Is there a gap in a qubit chain with the moves 011 ↔ 100 and 110 ↔ 111?

Each site of an infinite chain has the states |0⟩, |1⟩, and H = Σhᵢ, where hᵢ acts on 3 consecutive sites as P₁ + P₂, with orthogonal projectors on
P₁: |011⟩ − |100⟩
P₂: 3|110⟩ − |111⟩
Bound Δ, the infimum of the positive spectrum over all finite defects and domain walls between zero-energy states.

All bounds are rounded outwards (lower ones down, upper ones up). The percentage width comes from the printed bounds, as does the percentage after “at least”, which is rounded down.

Up to period 3, the repeating patterns on which no term acts are 0 and 01.

Upper bounds. H maps a finite defect in such patterns only to other shapes and positions of it, and any positive level among these is at least Δ. A search of hundreds of defects for low levels gave this example:
- …000 10 0101… reaches more than 1000 shapes. Keeping 3, 10, 40, 200, 1000 of them, always adding the narrowest neighbour (widths up to 3, 5, 7, 9, 11), and minimizing ⟨H²⟩/⟨H⟩, which ignores zero modes, gives Δ ≤ 0.340, 0.258, 0.242, 0.238, 0.237.

On 4 sites, h₁+h₂ splits the strings on which it acts into connected classes:
0011 0100: [[1,−1], [−1,1]]/2, eigenvalues 0, 1
0110 0111 1000 1001: [[14,−3,−5,0], [−3,6,0,−5], [−5,0,5,0], [0,−5,0,5]]/10, characteristic polynomial x(x − 1)(2x² − 4x + 1), eigenvalues 0, (2 − √2)/2, 1, (2 + √2)/2
1011 1100 1101 1110 1111: [[5,−5,0,0,0], [−5,14,0,−3,0], [0,0,9,0,−3], [0,−3,0,10,−3], [0,0,−3,−3,2]]/10, characteristic polynomial x(2000x⁴ − 8000x³ + 10900x² − 5800x + 909), eigenvalues 0, 0.264, 0.909, 1.09, 1.74

On 5 sites, h₁+h₂+h₃ has these classes:
00011 00100: [[1,−1], [−1,1]]/2, eigenvalues 0, 1
00110 00111 01000 01001: [[14,−3,−5,0], [−3,6,0,−5], [−5,0,5,0], [0,−5,0,5]]/10, characteristic polynomial x(x − 1)(2x² − 4x + 1), eigenvalues 0, (2 − √2)/2, 1, (2 + √2)/2
the 10 strings connected to 01011: eigenvalues 0, 0.179, 0.262, 0.299, 1/2, …
the 10 strings connected to 10110: eigenvalues 0.00823, 0.266, 0.660, 0.804, …

Lower bounds. Let εₘ be the least nonzero level of m consecutive terms with open ends. Terms more than 2 apart commute, so their products are ≥ 0, and ‖h‖ ≤ 1. Squaring the block and adding its translates, as Knabe did, then gives Δ ≥ (mεₘ − 2²)/(m − 2), which no length below makes positive. More flexibly, a semidefinite program makes Σᵢⱼhᵢhⱼ/(m − |i − j|) − γΣhᵢ/m + Y⊗1 − 1⊗Y ≥ 0 on the block, where Y acts on the excited states of m − 1 terms, within each class of strings that they connect. Over all translates Y cancels and only distant products are missing, so H² ≥ γH and Δ ≥ γ.
m | largest matrix | εₘ ≥ | in the class of | unknowns in Y | γ | seconds
3 | 10 | 0.00823 | 10110 | 17 | fails (≈ −0.75) | 0.02
4 | 21 | 0.00333 | 010110 | 107 | fails (≈ −0.19) | 0.03
5 | 42 | 0.00333 | 0010110 | 493 | fails (≈ −0.013) | 0.1
6 | 85 | 0.00333 | 00010110 | 2068 | 0.0766 | 3
7 | 170 | 0.00333 | 000010110 | 8390 | 0.111 | 98
8 | 341 | 0.00333 | 0000010110 | – | not run | 0.1

What mattered at m = 6. Each version of that inequality is limited by a worst block state (uncertified), whose products at distance 0, 1, … add up to about the best γ, in units of its energy. With Y = 0 it has 8, 11, 25, 24, 20, 12% of its energy on successive terms, whereas Y forces equal shares.
version | % of its energy in the leading parts of h | products by distance | γ
Y = 0 | P₁: 52, P₂: 48 | 1.000, −0.492, −0.836, 0.021, 0.004, 0.003 | none
no products beyond distance 2 | P₁: 64, P₂: 36 | 1.000, −0.161, −0.901 | none
full | P₁: 59, P₂: 41 | 1.0000, −0.3371, −0.6381, 0.0324, 0.0110, 0.0084 | 0.0766

So 0.111 ≤ Δ ≤ 0.237, a width of 53% of the upper bound. The level ε₈ ≤ 0.00334, with ≈0, ≈0, ≈0, ≈0, 8, 27, 29, 36% of its energy on successive terms, lies at least 96% below Δ: the ends put it inside the bulk gap.